Gap of a valence-bond solid of spin 3

An infinite chain of sites A of spin 3 has H = Σhᵢ, with h = 2P(4) + 5P(5) + P(6) on each bond, where P(J) projects two neighbours on total spin J. Bound the bulk gap Δ.

All bounds are rounded outwards (lower ones down, upper ones up). The percentage width comes from the printed bounds, as do the percentages after “at least”, which are rounded down.

The ground state Ω has n = 3 spin-½ singlets on AA, which caps J at 3, and is unique by the AKLT argument. With x = Sᵢ·Sᵢ₊₁:
AA: J = 0, 1, 2, 3, 4, 5, 6 has x = −12, −11, −9, −6, −2, 3, 9, so h = (x + 12)(x + 11)(x + 9)(x + 6)(9x² − 152x + 650)/1247400

Upper bounds. The single mode ΣuᵢSᵢᶻΩ is orthogonal to Ω. Sᵢᶻ raises a bond's total spin J by at most 1, so the bond costs K|uᵢ − uᵢ₊₁|², with K the product of the top J's probability, the mean squared matrix element and the first penalty. Correlations are ⟨SᵢᶻSⱼᶻ⟩ = (Sᵢ+1)(Sⱼ+1)/3 times −n/(n+2) for each bond between.
bond | J: probability | squared element | K | −n/(n+2)
AA | 0: 1/7, 1: 12/35, 2: 12/35, 3: 6/35 | 3 → 4: 11/7 | 132/245 | −3/5
For uᵢ = (−1)ⁱ a cell has energy 528/245 and squared norm 20, so Δ ≤ 132/1225. Optimizing a plane wave that alters Ω's matrix-product tensors on 1, 2, 3 sites (12, 76, 460 parameters, 3 s) gives Δ ≤ 132/1225, 0.0678, 0.0640 at a phase per cell of π. On 2 sites, waves with Sᶻ = 0, 1, 2 give 0.0678, 0.0678, 0.185.

On three sites the penalized spins of the two bonds overlap by 6j symbols. The lowest sectors of h₁ + h₂ with several states in which both bonds can be penalized:
sites | total spin | bond spins | overlaps | least nonzero level
AAA | 1 | 4 × 4 | [[3/14]] | 11/7
AAA | 2 | 4,5 × 4,5 | [[1/2,1/7], [1/7,1/42]] | (294E² − 1729E + 1375)(294E² − 2387E + 4455) = 0, E = 0.9481
AAA | 3 | 4,5,6 × 4,5,6 | [[97/154,17√11/154,3√13/154], [17√11/154,3/28,√143/924], [3√13/154,√143/924,1/924]] | 0.3920
AAA | 4 | 4,5,6 × 4,5,6 | [[9/22,13√429/462,√195/66], [13√429/462,23/84,√55/132], [√195/66,√55/132,1/132]] | (19404E³ − 112644E² + 107991E − 7865)(19404E³ − 197820E² + 459951E − 275275) = 0, E = 0.07930
AAA | 5 | 4,5,6 × 4,5,6 | [[−23/154,2√11/11,3√10/22], [2√11/11,1/2,√110/66], [3√10/22,√110/66,1/33]] | (1386E² − 7995E + 8684)(1386E³ − 14181E² + 25094E − 10010) = 0, E = 0.5756
AAA | 6 | 4,5,6 × 4,5,6 | [[−13/22,1/√22,3√6/11], [1/√22,2/3,2√33/33], [3√6/11,2√33/33,1/11]] | (33E² − 190E + 256)(33E² − 338E + 490) = 0, E = 1.748
AAA | 7 | 4,5,6 × 4,5,6 | [[3/11,−2√11/11,2√17/11], [−2√11/11,1/2,√187/22], [2√17/11,√187/22,5/22]] | (11E − 52)(11E² − 124E + 272) = 0, E = (62 − 2√213)/11
AAA | 8 | 5,6 × 5,6 | [[−1/2,√3/2], [√3/2,1/2]] | 4
Over all sectors, listed or not, the nonzero levels are at least 0.0792 on AAA. As H² ≥ Σ(hᵢ + hᵢ₊₁)² − Σhᵢ², and h² is at most its largest weight times h, H² ≥ γH holds with γ = 0.0792 + 0.0792 − 5, which is not positive.

Lower bounds. Let εₘ be the least nonzero level of m consecutive terms with open ends. Terms more than 1 apart commute, so their products are ≥ 0, and ‖h‖ ≤ 5. Squaring the block and adding its translates, as Knabe did, then gives Δ ≥ (mεₘ − 5)/(m − 1), which no length below makes positive. More flexibly, a semidefinite program makes Σᵢⱼhᵢhⱼ/(m − |i − j|) − γΣhᵢ/m + Y⊗1 − 1⊗Y ≥ 0 on the block, where Y acts on the excited states of m − 1 terms, within each total spin. Over all translates Y cancels and only distant products are missing, so H² ≥ γH and Δ ≥ γ.
m | largest matrix | εₘ ≥ | its total spin | unknowns in Y | γ | seconds
2 | 7 | 0.0792 | 4 | 3 | fails (≈ −2.6) | 0.03
3 | 33 | 0.0738 | 1 | 90 | fails (≈ −0.28) | 0.2
4 | 189 | 0.0746 | 4 | 2893 | 0.0384 | 11

What mattered at m = 4. Each version of that inequality is limited by a worst block state (uncertified), whose products at distance 0, 1, … add up to about the best γ, in units of its energy. With Y = 0 it has 17, 33, 33, 17% of its energy on successive terms, whereas Y forces equal shares.
version | % of its energy in the leading parts of h | products by distance | γ
Y = 0 | P(4): 80, P(5): 18, P(6): 2 | 2.520, −3.527, 0.461, 0.006 | none
no products beyond distance 1 | P(4): 70, P(5): 28, P(6): 2 | 2.818, −3.687 | none
full | P(4): 85, P(5): 14, P(6): 1 | 2.4059, −2.8379, 0.4622, 0.0083 | 0.0384

So 0.0384 ≤ Δ ≤ 0.0640, a width of 40% of the upper bound. The bound from the best explicit u above is too high by at least 68%. The level ε₄ exceeds Δ by at least 16%.